At which order in the interaction does each density-matrix bound fail? The H₈²⁺ zigzag at 1.00 Å, (6e, 8o)

The 8 protons lie in order along a strip of equilateral triangles with the side 1.00 Å. H is the Coulomb Hamiltonian of 6 electrons in all 8 orbitals of STO-6G. The orbitals listed are the canonical Hartree–Fock orbitals of this H. This finite model is defined by its integrals in double precision, and its lower bounds say nothing about the continuum.

Orbitals (C2h labels; main atomic weights):
1 (ag): σ; H4/H5 1s 48%, H3/H6 1s 33%
2 (bu): σ; H2/H7 1s 36%, H3/H6 1s 34%
3 (ag): σ; H1/H8 1s 50%, H4/H5 1s 27%
4 (bu): mixed; H4/H5 1s 49%, H3/H6 1s 24%
5 (ag): σ*; H2/H7 1s 59%, H3/H6 1s 25%
6 (bu): σ*; H1/H8 1s 61%, H3/H6 1s 37%
7 (bu): σ*; H4/H5 1s 44%, H2/H7 1s 43%
8 (ag): σ*; H3/H6 1s 41%, H1/H8 1s 31%

The determinant Φ with occupations |22200000⟩ lies at −2.9866 hartree. E is H's lowest singlet eigenvalue, in millihartree (mEh) from there, and −E will be called the correlation energy. Now let F be Φ's Fock operator and H(λ) = F + λ(H − F), with integrals again in double precision. E(λ) is its lowest singlet eigenvalue minus ⟨Φ|H(λ)|Φ⟩. How do the lower bounds on E(λ)/λ² depend on λ?

Energy bounds are rounded outwards (lower ones down, upper ones up). The gaps and percentages that follow come from the printed numbers.

⟨H⟩ is linear in the one- and two-electron density matrices (the moments), so its minimum under conditions that every state obeys is a lower bound, here certified in interval arithmetic. The minimizing moments are called the optimum. With annihilators a, occupations n = a†a and their total N, ⟨B†B⟩ ≥ 0 for any linear combination B of monomials aa (D), a†a† (Q) or a†a (G). For aaa (T1) or a†aa (T2), the three-electron terms cancel in ⟨B†B + BB†⟩ ≥ 0. The moments are spin-invariant, and obey the sum rules ⟨X(N − 6)⟩ = ⟨XS_z⟩ = 0 for X = 1 or a†a.

The orbital energies are −1647, −1379, −1006, −606, −304, −267, 115, 208 mEh. As λ → 0, E/λ² tends to the MP2 energy. In it, moving electrons i,j → a,b gives −c(x² + y² − xy)/Δ, with the repulsion integrals x = (i,a|j,b) and y = (i,b|j,a), the rise Δ in orbital energies, and c = 1, 2 or 4 orderings of the indices. The largest terms are:
1,3 → 4,7: (1,4|3,7) = −75 and (1,7|3,4) = −41, so −4×(75² + 41² − 75×41)/2162 = −7.8
3,3 → 6,6: (3,6|3,6) = 107, so −107²/1478 = −7.7
1,2 → 4,5: (1,4|2,5) = 68 and (1,5|2,4) = 41, so −4×(68² + 41² − 68×41)/2116 = −6.6
2,3 → 5,7: (2,5|3,7) = −66 and (2,7|3,5) = −40, so −4×(66² + 40² − 66×40)/2196 = −6.0
1,1 → 4,4: (1,4|1,4) = 104, so −104²/2082 = −5.2
2,3 → 6,8: (2,6|3,8) = 59 and (2,8|3,6) = 21, so −4×(59² + 21² − 59×21)/2326 = −4.6
2,2 → 5,5: (2,5|2,5) = 86, so −86²/2150 = −3.4
From unrounded integrals, all terms add up to −72.83 (uncertified).

Bounds on E/λ², from above by the numerically exact full-CI state Ψ, with each gap as a share of that correlation energy. Pauli caps each spin orbital at one electron, and – was not solved. At λ = 2, the lowest state is no longer one that resembles Φ.
λ | weight of Φ | upper | D+Pauli | DQ | DG | DQG | DQG+T1 | DQG+T1+T2
1/32 | 0.99996 | −73.52 | −33103 (44926%) | −246.0 (235%) | −83.55 (14%) | −82.57 (12%) | −79.31 (7.9%) | –
1/16 | 0.99985 | −74.23 | −16786 (22513%) | −246.3 (232%) | −84.37 (14%) | −83.36 (12%) | −80.06 (7.9%) | –
1/8 | 0.9994 | −75.7017 | −8626 (11295%) | −247.2 (227%) | −86.10 (14%) | −85.03 (12%) | −81.64 (7.8%) | −75.7033 (0.0021%)
1/4 | 0.9972 | −78.8648 | −4550 (5669%) | −249.7 (217%) | −89.94 (14%) | −88.74 (13%) | −85.10 (7.9%) | −78.8723 (0.0095%)
1/2 | 0.9863 | −86.3066 | −2524 (2824%) | −258.2 (199%) | −99.62 (15%) | −98.14 (14%) | −93.54 (8.4%) | −86.3551 (0.056%)
1 | 0.891 | −109.336 | −1532 (1301%) | −408 (273%) | −135.1 (24%) | −132.5 (21%) | −122.33 (12%) | −110.012 (0.62%)
2 | 0.014 | −238.69 | −1058 (343%) | −859 (260%) | −273.4 (15%) | −271.8 (14%) | −260.2 (9.0%) | −245.99 (3.1%)
−1/2 | 0.9931 | −63.5370 | −2958 (4556%) | −262.7 (313%) | −73.11 (15%) | −72.39 (14%) | −69.51 (9.4%) | −63.5609 (0.038%)
−1 | 0.978 | −56.6445 | −1844 (3155%) | −352 (521%) | −67.38 (19%) | −66.85 (18%) | −63.78 (13%) | −56.7668 (0.22%)
seconds at λ = 1 | – | – | 0.1 | 0.1 | 0.2 | 0.2 | 0.5 | 4.1

If a gap in E goes as λᵖ, then doubling λ multiplies the gap in E/λ² by 2ᵖ⁻².
conditions | λ | p
D+Pauli | 1/32 to 1/16 | 2 + log₂(16711.77/33029.48) = 1.0
DQ | 1/32 to 1/16 | 2 + log₂(172.07/172.48) = 2.0
DG | 1/32 to 1/16 | 2 + log₂(10.14/10.03) = 2.0
DQG | 1/32 to 1/16 | 2 + log₂(9.13/9.05) = 2.0
DQG+T1 | 1/32 to 1/16 | 2 + log₂(5.83/5.79) = 2.0
DQG+T1+T2 | 1/8 to 1/4 | 2 + log₂(0.0075/0.0016) = 4.2
To judge by these couplings: D+Pauli fails already at first order; DQ, DG, DQG and DQG+T1 get the second-order (MP2) term wrong; DQG+T1+T2 has an error that falls much faster than λ².

An eigenvalue is the least value of a condition's mean square over B with coefficients of norm 1. These are uncertified, like the moments below (– if above −10⁻⁵).
λ | 1/8 | 1/4 | 1/2 | 1 | 2 | −1/2 | −1
G at the DQ optimum | −0.0081 | −0.033 | −0.13 | −0.68 | −2.0 | −0.11 | −0.56
T1 at the DQG optimum | −0.00005 | −0.00026 | −0.0014 | −0.010 | −0.074 | −0.00061 | −0.0027
T2 at the DQG optimum | −0.00008 | −0.00036 | −0.0018 | −0.014 | −0.092 | −0.0012 | −0.0053

At λ = 1/4, the DQ optimum violates G, for example on orbitals 2, 3 [σ]. Take B₁ = a†₃↓a₂↓ and B₂ = a†₂↑a₃↑.
rounded mean of | Ψ | DQ
B₁†B₁ = n₂↓(1−n₃↓) = n₂↓ − n₂↓n₃↓ | 0.0014 | 0.0014
B₂†B₂ = (1−n₂↑)n₃↑ = n₃↑ − n₂↑n₃↑ | 0.0007 | −0.0003
B₁†B₂ = a†₂↓a₃↓a†₂↑a₃↑ = a†₂↑a†₂↓a₃↓a₃↑ | 0.0004 | 0.0022
The last column's −0.0003 for B₂ is already impossible, and the cross term makes it worse. For B = B₁ − B₂, ⟨B†B⟩ = 0.0014 − 0.0003 − 2×0.0022 = −0.0033, against 0.0013 in Ψ.

At λ = 1/4, the DQG optimum violates T1, for example on orbitals 1, 2, 3 [σ] and 6, 8 [σ*]. Take B₁ = a₈↑a₃↑a₁↑ and B₂ = a₆↑a₃↑a₂↑ (braces are anticommutators).
rounded mean of | Ψ | DQG
{B₁†, B₁} = n₁↑n₃↑n₈↑ + (1−n₁↑)(1−n₃↑)(1−n₈↑) = 1 − n₁↑ − n₃↑ − n₈↑ + n₁↑n₃↑ + n₁↑n₈↑ + n₃↑n₈↑ | 0.000074 | 0.000057
{B₂†, B₂} = n₂↑n₃↑n₆↑ + (1−n₂↑)(1−n₃↑)(1−n₆↑) | 0.000058 | 0.000003
{B₁†, B₂} = [n₃↑ + (1−n₃↑)]a†₁↑a†₈↑a₆↑a₂↑ = a†₁↑a†₈↑a₆↑a₂↑ | −0.000040 | −0.000068
In the last column the cross term's size exceeds the Cauchy–Schwarz limit √(0.000057×0.000003) = 0.000013. For B = B₁ + B₂, ⟨B†B + BB†⟩ = 0.000057 + 0.000003 − 2×0.000068 = −0.000076, against 0.000052 in Ψ.

At λ = 1/4, the DQG optimum violates T2, for example on orbitals 1, 2 [σ], 4 [mixed] and 7 [σ*]. Take B₁ = a†₂↓a₇↑a₁↑ and B₂ = a†₂↓a₄↑a₁↑.
rounded mean of | Ψ | DQG
{B₁†, B₁} = n₁↑(1−n₂↓)n₇↑ + (1−n₁↑)n₂↓(1−n₇↑) = n₂↓ − n₁↑n₂↓ + n₁↑n₇↑ − n₂↓n₇↑ | 0.00050 | 0.00034
{B₂†, B₂} = n₁↑(1−n₂↓)n₄↑ + (1−n₁↑)n₂↓(1−n₄↑) | 0.00023 | 0.00004
{B₁†, B₂} = [n₁↑(1−n₂↓) − (1−n₁↑)n₂↓]a†₇↑a₄↑ = (n₁↑ − n₂↓)a†₇↑a₄↑ | −0.00018 | −0.00025
In the last column the cross term's size exceeds the Cauchy–Schwarz limit √(0.00034×0.00004) = 0.00012. For B = B₁ + 2B₂, ⟨B†B + BB†⟩ = 0.00034 + 4×0.00004 − 4×0.00025 = −0.00050, against 0.00070 in Ψ.

At λ = 2, the DQ optimum violates G, for example on orbitals 4 [mixed] and 5 [σ*]. Take B₁ = a†₄↑a₅↑ and B₂ = a†₅↓a₄↓.
rounded mean of | Ψ | DQ
B₁†B₁ = (1−n₄↑)n₅↑ = n₅↑ − n₄↑n₅↑ | 0.086 | −0.091
B₂†B₂ = n₄↓(1−n₅↓) = n₄↓ − n₄↓n₅↓ | 0.773 | −0.168
B₁†B₂ = a†₅↑a₄↑a†₅↓a₄↓ = a†₅↑a†₅↓a₄↓a₄↑ | −0.156 | −0.675
The last column's −0.168 for B₂ is already impossible, and the cross term makes it worse. For B = B₁ + B₂, ⟨B†B⟩ = −0.091 − 0.168 − 2×0.675 = −1.609, against 0.547 in Ψ.

The DQ gap is 12 times the DG gap with repulsion (λ = 1), and 28 times it with attraction (λ = −1).